Bottom of the lowest band, from local energies, in a tetragonal lattice with space group P4₂/mnm

A particle in the infinite continuum has H = −∇² + V, where

V = 1.5 C₁ + 2.5 C₂
C₁ = cos x cos z + cos y cos z
C₂ = sin x sin y cos 3z

The coordinates are the phases bᵢ·r of the cell's reciprocal basis, so ∇² = ∂x² + ∂y² + 0.25∂z², with energies in units of ħ²b₁²/2m. Reciprocal vectors G = (h, j, l) have integer entries, and |G|² = h² + j² + 0.25l². Bound the least energy E₀, which is measured from V's mean.

Bounds are rounded outwards (lower ones down, upper ones up). Percentages come from the printed numbers.

Term by term V ≥ −(1.5×2 + 2.5×1) = −5.5, and subdividing the cell proves V ≥ v = −3.41. To improve on E₀ ≥ −3.41, write H = (∇ + ∇S)†·(∇ + ∇S) + ε, with S real and periodic. Here ε = V + ∇²S − |∇S|² is the local energy of exp(−S). The first term is nonnegative and annihilates exp(−S), so min ε ≤ E₀ ≤ max ε (Barta).

Build S from C₁ and C₂. Each symmetrized wave C below has −∇²C = tC, so its coefficient in ∇Cᵢ·∇Cⱼ is that in CᵢCⱼ times (tᵢ + tⱼ − t)/2.

wave | t | size at most
C₁ | 1.25 | 2
C₂ | 4.25 | 1
C₃ = cos 2z | 1 | 1
C₄ = cos x cos y | 2 | 1
C₅ = cos x cos y cos 2z | 3 | 1
C₆ = cos 2x + cos 2y | 4 | 2
C₇ = cos 2x cos 2z + cos 2y cos 2z | 5 | 2
C₈ = sin 2x sin y cos 2z + sin x sin 2y cos 2z | 6 | 2
C₉ = cos 2x cos 2y | 8 | 1
C₁₀ = sin 2x sin y cos 4z + sin x sin 2y cos 4z | 9 | 2
C₁₁ = cos 6z | 9 | 1
C₁₂ = cos 2x cos 6z + cos 2y cos 6z | 13 | 2
C₁₃ = cos 2x cos 2y cos 6z | 17 | 1

C₁² = 1/2 + (1/2) C₃ + C₄ + C₅ + (1/4) C₆ + (1/4) C₇, so |∇C₁|² = 5/8 + (3/8) C₃ + (1/4) C₄ − (1/4) C₅ − (3/16) C₆ − (5/16) C₇
C₁C₂ = (1/4) C₈ + (1/4) C₁₀, so ∇C₁·∇C₂ = −(1/16) C₈ − (7/16) C₁₀
C₂² = 1/8 − (1/8) C₆ + (1/8) C₉ + (1/8) C₁₁ − (1/8) C₁₂ + (1/8) C₁₃, so |∇C₂|² = 17/32 − (9/32) C₆ + (1/32) C₉ − (1/32) C₁₁ + (9/32) C₁₂ − (17/32) C₁₃

For S = s₁C₁ + s₂C₂, ε has mean −0.625 s₁² − 0.53125 s₂², and its terms include C₁ times 1.5 − 1.25 s₁ and C₂ times 2.5 − 4.25 s₂.

The coefficients 1.2 and 10/17 would make ∇²S cancel V. Tuned for a term-by-term estimate, S = 0.27 C₁ + 0.58 C₂ gives
ε = −0.224275 + 1.1625 C₁ + 0.035 C₂ − 0.0273375 C₃ − 0.018225 C₄ + 0.018225 C₅ + 0.10828125 C₆ + 0.02278125 C₇ + 0.019575 C₈ − 0.0105125 C₉ + 0.137025 C₁₀ + 0.0105125 C₁₁ − 0.0946125 C₁₂ + 0.1787125 C₁₃.
The waves add up to at most 3.389 in size, so E₀ ≥ −3.62, which is no better than v.

Tuned for the true minimum, S = 0.62 C₁ + 0.42 C₂ gives
ε = −0.3339625 + 0.725 C₁ + 0.715 C₂ − 0.14415 C₃ − 0.0961 C₄ + 0.0961 C₅ + 0.1216875 C₆ + 0.120125 C₇ + 0.03255 C₈ − 0.0055125 C₉ + 0.22785 C₁₀ + 0.0055125 C₁₁ − 0.0496125 C₁₂ + 0.0937125 C₁₃.
At (π/2, π/2, π), ε ≈ −1.48, and subdivision proves −1.57 ≤ ε ≤ 1.5 everywhere.

Since min ε is concave in S, it can be maximized numerically, and then proved by subdivision. The listed waves join S in order of their terms' sizes in the last ε above. The shortfall is measured from the upper end of −1.0450 ≤ E₀ ≤ −1.0449, which Ritz's method and a Schur complement give in 588 fully symmetric functions (the ground state is positive, so it has that symmetry).

waves in S | rounded coefficients of C₁, C₂ | E₀ ≥ | relative shortfall | time
C₁ and C₂ | 0.62, 0.42 | −1.57 | 50% | 0.2 s
+ C₆, C₁₀ | 0.79, 0.49 | −1.38 | 32% | 0.8 s
+ C₃, C₇, C₁₂ | 0.77, 0.49 | −1.37 | 31% | 4.1 s
+ C₄, C₅, C₈, C₉, C₁₁, C₁₃ | 0.80, 0.50 | −1.21 | 16% | 0.9 s
+ 13 more from the previous row's ε | 0.94, 0.51 | −1.101 | 5.4% | 1.2 s

Second-order perturbation theory gives −1.5²×(1/2)/1.25 − 2.5²×(1/8)/4.25 ≈ −1.084, which is provably too low, by about 3.7% of |E₀|.

Scale V by λ, and compare the first row's bound and relative shortfall with those of the Schur complement on the 10 functions of least t, which lowers λV among the rest to a floor proved afresh for each λ. Barta's bounds use the unrounded coefficients.

λ | E₀ at most | floor of λV | rounded coefficients in S | Barta | Schur
0.25 | −0.068494 | −0.851 | 0.25, 0.13 | −0.1808 (164%) | −0.068547 (0.077%)
1 | −1.0449 | −3.41 | 0.62, 0.42 | −1.57 (50%) | −1.095 (4.8%)
4 | −8.08 | −13.7 | 1.2, 1.2 | −9.08 (12%) | −11.33 (40%)
16 | −41.6 | −54.5 | 2.2, 3.0 | −43.9 (5.5%) | −59.2 (42%)

Barta's bound is the higher only at λ = 4 and 16.